Li²⁺ in a spherical cavity: local-energy bounds

In atomic units, H = −½∇² − 3/r acts in the 3D continuum region r < 3, with ψ = 0 at r = 3. Bound E, the lowest level with ℓ = 2, from both sides. Levels are counted within that sector.

Bounds, including intermediate ones, are rounded outwards (lower ones down, upper ones up). Gaps and shortfalls come from the printed numbers.

Removing the wall at r = 3 lowers every level, to the Coulomb level n = 2 + 1 = 3, so E ≥ −3²/(2·3²) = −0.5000. A share 0.52 of the kinetic energy holds −3/r above its level n = 3, −0.5/0.52. The other 0.48 sees the empty cavity, whose lowest level exceeds 1.845, so E ≥ 0.48·1.845 − 0.5/0.52 ≥ −0.07594. The tangent 3/r ≤ (75/32)/r² + 24/25 turns the empty cavity's Bessel order 5/2 into 5/4. That function's first positive zero exceeds 4.165, so E ≥ 4.165²/18 − 24/25 ≥ 0.003734.

Put r = 3x and write the radial function as r² f(x). On 0 < x < 1,
  Hf = [−x f″ − 6f′ − 18f]/(18x).
The boundary condition is f(1) = 0. If f > 0 inside, E lies between the extremes of the local energy e = Hf/f (Barta). For e to stay finite, f needs f′(0) = −3f(0) (the cusp) and f″(1) = −6f′(1).

For f = a₀ + a₁x + a₂x² + a₃x³ that means 3a₀ + a₁ = 0, a₀ + a₁ + a₂ + a₃ = 0 and 3a₁ + 7a₂ + 12a₃ = 0, so f = 1 − 3x + 3x² − x³ = (1 − x)(1 − 2x + x²). It has a multiple zero at an end, and gives no two-sided bound.

Degree 6 allows:
  f = (1 − x)(268 − 536x + 454x² − 211x³ + 56x⁴ − 7x⁵) = 268 − 804x + 990x² − 665x³ + 267x⁴ − 63x⁵ + 7x⁶,
  f′ = −804 + 1980x − 1995x² + 1068x³ − 315x⁴ + 42x⁵,
  f″ = 1980 − 3990x + 3204x² − 1260x³ + 210x⁴,
  18x·Hf = 612x − 1860x² + 2358x³ − 1656x⁴ + 672x⁵ − 126x⁶,
  e = (102 − 208x + 185x² − 91x³ + 21x⁴)/(804 − 1608x + 1362x² − 633x³ + 168x⁴ − 21x⁵).
Expand both polynomials in x^j(1 − x)^(5 − j):
j | numerator | denominator | ratio
0 | 102 | 804 | 0.12687
1 | 302 | 2412 | 0.12521
2 | 373 | 2970 | 0.12559
3 | 236 | 1845 | 0.12791
4 | 72 | 576 | 0.12500
5 | 9 | 72 | 0.12500
The denominators are positive, so f has no other zero and e is a weighted mean of the ratios. Rows 4 and 3, rounded outwards, prove 0.12500 ≤ E ≤ 0.12792. Subdivision sharpens that to 0.12500 ≤ E ≤ 0.12687, with e least at x = 1.

Degree 7 does better:
  f = (1 − x)(2568 − 5136x + 4353x² − 2036x³ + 563x⁴ − 88x⁵ + 6x⁶) = 2568 − 7704x + 9489x² − 6389x³ + 2599x⁴ − 651x⁵ + 94x⁶ − 6x⁷,
  f′ = −7704 + 18978x − 19167x² + 10396x³ − 3255x⁴ + 564x⁵ − 42x⁶,
  f″ = 18978 − 38334x + 31188x² − 13020x³ + 2820x⁴ − 252x⁵,
  18x·Hf = 5826x − 17466x² + 21438x³ − 14232x⁴ + 5514x⁵ − 1188x⁶ + 108x⁷,
  e = (971 − 1940x + 1633x² − 739x³ + 180x⁴ − 18x⁵)/(7704 − 15408x + 13059x² − 6108x³ + 1689x⁴ − 264x⁵ + 18x⁶).
Expand both polynomials in x^j(1 − x)^(6 − j):
j | numerator | denominator | ratio
0 | 971 | 7704 | 0.126038
1 | 3886 | 30816 | 0.126103
2 | 6498 | 51579 | 0.125982
3 | 5813 | 46128 | 0.126019
4 | 2926 | 23199 | 0.126126
5 | 783 | 6210 | 0.126087
6 | 87 | 690 | 0.126087
Rows 2 and 4, rounded outwards, prove 0.125981 ≤ E ≤ 0.126127. Subdivision sharpens that to 0.126038 ≤ E ≤ 0.126091, with e least at x = 0.

The next level in the sector is Δ ≈ 2.37 higher. Polynomials fitted to flatten e about a numerical solution's energy, checked exactly, give:
degree | lower | upper | gap/Δ | seconds
5 | 0.116 | 0.138 | 0.0093 | 0.008
7 | 0.126049 | 0.126064 | 6.3e-6 | 0.01
9 | 0.126056698 | 0.126056739 | 1.7e-8 | 0.02

At E ≈ 0.1261 the eigenfunction's series begins 1 − 3x + 3.70x² − 2.49x³ + 1.01x⁴ − 0.251x⁵, and f/2568 begins 1 − 3x + 3.70x² − 2.49x³ + 1.01x⁴ − 0.254x⁵. The printed f of degree 7 has ⟨r⟩ ≈ 1.778, against 1.778 for the eigenfunction (both uncertified). Its bounds are 2.2e-5 Δ apart, while its mean energy agrees with E to 1e-8 Δ. The comparison bounds fall short of the best upper bound by 0.26 Δ (free atom), 0.085 Δ (shared kinetic energy) and 0.052 Δ (inverse-square tangent).

The sector's lowest level of H + g/r is concave in g, with slope ⟨1/r⟩. Local-energy bounds put it above 0.18684 at g = 0.1, above 0.06496 at g = −0.1 and below 0.12606 at g = 0. The two chords give 0.6078 ≤ ⟨1/r⟩ ≤ 0.6110. By the virial theorem the mean pressure on the wall is P = (2E + 3⟨1/r⟩)/(108π), so 0.006117 ≤ P ≤ 0.006146, or about 180 GPa.